XY network of six spins with a mode that stretches one bond and shortens another

With Pauli matrices X, Y, Z, and no cut-off on the quanta, whose energy is the unit,
H = h + a†a + gV(a + a†), g = 0.6,
h = 0.5(Z₁ + Z₂ + Z₃ + Z₄ + Z₅ + Z₆) + X₁X₂ + Y₁Y₂ + X₁X₅ + Y₁Y₅ + X₂X₃ + Y₂Y₃ + X₂X₆ + Y₂Y₆ + X₃X₄ + Y₃Y₄ + X₃X₆ + Y₃Y₆ + X₄X₅ + Y₄Y₅ + X₄X₆ + Y₄Y₆ + X₅X₆ + Y₅Y₆,
V = −X₃X₄ − Y₃Y₄ + X₄X₆ + Y₄Y₆.
Enclose the lowest energy E.

Bounds are rounded outwards (lower ones down, upper ones up). Gaps come from the printed numbers.

h has the lowest level −7.944. With |A|² = A†A, dropping |a + gV|² leaves h − 0.36V² ≥ −10.327, where
V² = 4 − 2(Z₃Z₄ + X₃X₆ + Y₃Y₆ + Z₄Z₆).
The bound ignores the commutators
C = [h, V] = −2i(X₂Z₃Y₄ − Y₂Z₃X₄ − X₂Y₄Z₆ + Y₂X₄Z₆ − X₃Z₄Y₅ + Y₃Z₄X₅ − X₃Y₄Z₆ + Y₃X₄Z₆ − Z₃X₄Y₆ + Z₃Y₄X₆ + X₄Y₅Z₆ − Y₄X₅Z₆ − Z₄X₅Y₆ + Z₄Y₅X₆) + 4i(X₃Z₄Y₆ − Y₃Z₄X₆),
D = [V, C] = −4(X₂X₃ + Y₂Y₃ + X₂X₆ + Y₂Y₆ + X₅X₆ + Y₅Y₆) − 8(X₃X₄ + Y₃Y₄ − Z₃Z₄ + X₃X₆ + Y₃Y₆ + X₄X₅ + Y₄Y₅ + X₄X₆ + Y₄Y₆ − Z₄Z₆) − 16Z₃Z₆ + 4(X₂X₃Z₄Z₆ + X₂Z₃Z₄X₆ + Y₂Y₃Z₄Z₆ + Y₂Z₃Z₄Y₆ − X₃X₄Y₅Y₆ − X₃Y₄X₅Y₆ + X₃Z₄X₅Z₆ − Y₃X₄Y₅X₆ − Y₃Y₄X₅X₆ + Y₃Z₄Y₅Z₆) + 8(X₃Y₄Y₅X₆ + Y₃X₄X₅Y₆),
C†C = 88 + 8(X₂X₃ + Y₂Y₃ + X₂X₅ + Y₂Y₅ + X₂X₆ + Y₂Y₆ − Z₃Z₄ − Z₃Z₅ − Z₄Z₅ − Z₄Z₆ − Z₅Z₆) − 16(Z₂Z₄ − X₃X₄ − Y₃Y₄ + X₃X₆ + Y₃Y₆ − X₅X₆ − Y₅Y₆) + 24(X₃X₅ + Y₃Y₅ + X₄X₆ + Y₄Y₆) − 48Z₃Z₆ + 8(X₂X₃X₄X₅ + X₂Y₃X₄Y₅ + Y₂X₃Y₄X₅ + Y₂Y₃Y₄Y₅ − X₂X₃Z₄Z₆ − X₂Z₃Z₄X₆ − Y₂Y₃Z₄Z₆ − Y₂Z₃Z₄Y₆ − X₂Z₃X₅Z₆ − Y₂Z₃Y₅Z₆ + X₂X₄X₅X₆ + X₂X₄Y₅Y₆ + Y₂Y₄X₅X₆ + Y₂Y₄Y₅Y₆ + X₃X₄Y₅Y₆ − X₃X₄Z₅Z₆ + X₃Y₄X₅Y₆ + Y₃X₄Y₅X₆ + Y₃Y₄X₅X₆ − Y₃Y₄Z₅Z₆ − Z₃Z₄X₅X₆ − Z₃Z₄Y₅Y₆) + 32(X₂X₃X₄X₆ + X₂Y₃X₄Y₆ + Y₂X₃Y₄X₆ + Y₂Y₃Y₄Y₆ + X₃X₄X₅X₆ + Y₃Y₄Y₅Y₆) + 16(Z₂Z₃Z₄Z₆ + X₃Y₄Y₅X₆ + Y₃X₄X₅Y₆ + Z₃X₄X₅Z₆ + Z₃Y₄Y₅Z₆).

Eigenstates have ⟨[H, Va]⟩ = ⟨(C − V)a − gV²⟩ = 0. Adding cg times this and its adjoint turns the square into |a + g(1 − c)V − gcC|², and leaves h − g²[(1 + c²)V² − c(1 − c)D + c²C†C]. Its lowest level, a lower bound on E for any c, is at least −10.160 at c = 0.02, −10.114 at 0.03, −10.084 at 0.05, −10.326 at 0.1 and −11.082 at 0.15 (near the best of eleven values tried, 20 ms in all). For c = 0.05 the operator is
h − 0.3609V² + 0.0171D − 0.0009C†C.

The adiabatic bound works with the coordinate q = (a + a†)/2 instead. The zero-point energy of an oscillator of frequency κ gives a†a ≥ (1 − κ²)q² − (1 − κ)/2, and what is left can be minimized at each q. The lowest level of h + 1.2qV is concave in q, so it lies above its chords, and its slope is at most 3.48 in size. At q = −2, −1.75, …, 2 it is at least −13.784, −13.001, −12.227, −11.462, −10.709, −9.97, −9.253, −8.567, −7.944, −7.543, −7.801, −8.423, −9.124, −9.866, −10.633, −11.416, −12.212. With κ = 0.1 the worst piece is −7.583 + 3.096q + 0.99q² − 0.45, at q ≈ −1.564, so E ≥ −10.454. A finer and wider grid gives −10.453 at κ = 0.1, and a coherent state at q = −1.5625 gives E ≤ −9.977.

Ritz gives −8.849 with 1 quantum, −9.351 with 2, −9.816 with 4 and −9.9918 with 8. From below, E ≥ x if every 64×64 pivot Fₙ = h + n − x − (n + 1)g²VFₙ₊₁⁻¹V is positive, where a completed square shows Fₙ ≥ n/2 for large n. With that and Ritz at 28 quanta, E is in [−9.9964180, −9.9964179] (0.1 s). Relative to the shift from h's level (≈ 2.05) the gaps are 16% (square), 4.3% (commutator) and 22% (adiabatic).

uncertified means | h | V² | D | C†C
lowest level at c = 0 | −7.76 | 7.12 | 31.15 | 199.72
at c = 0.05 | −7.68 | 7.04 | 15.59 | 144.50
Ritz state, with ⟨a†a⟩ ≈ 2.4 | −7.60 | 7.30 | 23.16 | 198.82

As g varies, with the lower bounds on the left:
g | square | commutator (c) | adiabatic (κ) | E | coherent state
0.15 | −8.080 | −8.059 (0.1) | −8.274 (0.7) | [−8.042, −8.041] | −8.029
0.3 | −8.499 | −8.426 (0.05) | −8.737 (0.4) | [−8.368, −8.367] | −8.345
0.45 | −9.235 | −9.081 (0.05) | −9.431 (0.2) | [−9.001, −9.000] | −8.979
0.6 | −10.327 | −10.084 (0.05) | −10.453 (0.1) | [−9.997, −9.996] | −9.977
0.9 | −13.679 | −13.263 (0.03) | −13.649 (0.05) | [−13.171, −13.170] | −13.156
1.2 | −18.589 | −18.027 (0.02) | −18.429 (0) | [−17.936, −17.935] | −17.926